Contact forces on a line: energy bounds for AAABC with masses 1 : 1 : 1

Particles on a continuous line, at zero total momentum, have H = Σpᵢ²/2mᵢ − Σgᵢⱼ δ(xᵢ − xⱼ), with ħ = 1, masses m_A = 1, m_B = 1 and m_C = 1, and couplings g_AA = 0, g_AB = 1, g_AC = 4 and g_BC = 0. Like particles are bosons. Bound the bottom E of the spectrum of AAABC, and test its stability.

Bounds given as decimals are rounded outwards (lower ones down, upper ones up), and decimal values of ε down. Percentages come from the printed numbers.

Pairs. If the kinetic energy is shared out as Σaᵢⱼpᵢⱼ², with pᵢⱼ conjugate to xᵢ − xⱼ, each attractive pair contributes at least −g²/4a. With μ the reduced mass, the naive a = 1/(8μ) drops the pairs' overall motion, and Hall and Post's a = (mᵢ + mⱼ)/(2μΣm) does not. Their optimized version also mixes spectators' momenta into each pᵢⱼ (particles are numbered alphabetically). Percentages are gaps to the best upper bound, relative to its size.
The attractive pairs AB and AC get a = (1/4, 1/4) and E ≥ 3 × (−1) + 3 × (−16) = −51 (244%), or a = (2/5, 2/5) and E ≥ 3 × (−5/8) + 3 × (−10) = −255/8 (115%). With p₁₄ = (p₁ − p₄)/2 + (10/51)(p₂ + p₃) + (13/51)p₅ and p₁₅ = (p₁ − p₅)/2 − (5/21)(p₂ + p₃) − (2/21)p₄, the shares can be a = (0.3306, 0.8584), rounded down, and E ≥ −16.25 (9.6%).

Orderings. Cut space into the orderings of the particles, and split each contact's g into shares y and y′ for the two orderings that meet there. In one ordering, give the particles numbers u that step up by y from left to right. Completing the squares |∂ᵢΨ + 2mᵢuᵢΨ|², with Σmu shifted to 0, absorbs those shares and leaves the energy ε = −2[Σmu² − (Σmu)²/Σm], so E ≥ min ε. One choice is y = g/2. Another is Barta's, 2mᵢuᵢ = −∂ᵢ ln ψ for ψ = exp(−Σκᵢⱼ|xᵢ − xⱼ|) with κ = μg, and then ε is ψ's local energy. Mirror images are counted together.
Here κ = 0 (AA), 1/2 (AB), 2 (AC) and 0 (BC).
ordering | ε for y = g/2 | 2mu from ψ | its ε
AAABC | −3/5 | −5/2, −5/2, −5/2, 3/2, 6 | −57/2
AAACB | −48/5 | −5/2, −5/2, −5/2, 6, 3/2 | −57/2
AABAC | −62/5 | −5/2, −5/2, 1/2, −3/2, 6 | −51/2
AABCA | −43/5 | −5/2, −5/2, 1/2, 2, 5/2 | −23/2
AACAB | −182/5 | −5/2, −5/2, 2, 3/2, 3/2 | −21/2
AACBA | −58/5 | −5/2, −5/2, 2, 1/2, 5/2 | −23/2
ABAAC | −52/5 | −5/2, −1/2, −3/2, −3/2, 6 | −47/2
ABACA | −172/5 | −5/2, −1/2, −3/2, 2, 5/2 | −19/2
ACAAB | −142/5 | −5/2, −2, 3/2, 3/2, 3/2 | −17/2
BAAAC | −38/5 | −3/2, −3/2, −3/2, −3/2, 6 | −45/2
Halving is limited by AACAB, where u = (0, 0, 2, 4, 9/2) and E ≥ −2[161/4 − (21/2)²/5] = −182/5 (146%). Barta's choice is limited by AAABC, and gives E ≥ −57/2 (92%).

Best shares. Maximizing min ε, with y + y′ ≥ g at each contact, is a convex problem, whose solution is rounded here. The last column compares its multipliers with the orderings' probabilities in the best one-term trial state, each rounded so that they add up to 1.
ordering | y | ε | probability
AAABC | 0, 0, 1.56, 1.53 | −15.32 | 0.039 / 0.032
AAACB | 0, 0, 3.1, −1.53 | −15.43 | 0.134 / 0.098
AABAC | 0, 1.13, −0.56, 2.78 | −15.45 | 0.058 / 0.043
AABCA | 0, 1.4, 0.63, 1.22 | −15.44 | 0.071 / 0.076
AACAB | 0, 1.99, 0.9, −0.39 | −15.34 | 0.154 / 0.178
AACBA | 0, 2.32, −0.63, 1.39 | −15.35 | 0.095 / 0.101
ABAAC | 0.83, −0.13, 0, 2.88 | −15.47 | 0.078 / 0.062
ABACA | 1.06, −0.4, 1.68, 1.12 | −15.40 | 0.096 / 0.109
ACAAB | 0.95, 2.01, 0, −0.06 | −15.50 | 0.154 / 0.192
BAAAC | 0.17, 0, 0, 3.05 | −15.35 | 0.121 / 0.109
So E ≥ −15.50, and with six decimals in y, E ≥ −15.41 (4.0%, 0.1 s).

Upper bounds. The state exp(−Σ c × gap between neighbours) is continuous if each rate c depends only on the two groups that the gap separates, and an ordering then has weight Π1/c, as does its mirror image.
Barta's ψ has c = 5/2 (A|AABC), 3/2 (B|AAAC), 6 (C|AAAB), 5 (AA|ABC), 3 (AB|AAC), 9/2 (AC|AAB) and 15/2 (BC|AAA), and the weighted mean of its ε gives E ≤ −14.12. Rates (3, 1.7, 5.3, 5.3, 3.7, 4.9, 6.7) give −14.67, and a sum of six such terms gives −14.82 (7.2 s).

Result. The same method bounds the fragments, whose energies are the break-up thresholds. For the whole cluster, −15.41 ≤ E ≤ −14.82. The thresholds obey E(AAAC) ≥ −13.50, E(AABC) ≥ −9.59, E(AAC) + E(AB) ≥ −8.83 and E(AAB) + E(AC) ≥ −4.54, and the rest are no lower than the last, so AAABC is stable by at least 1.3.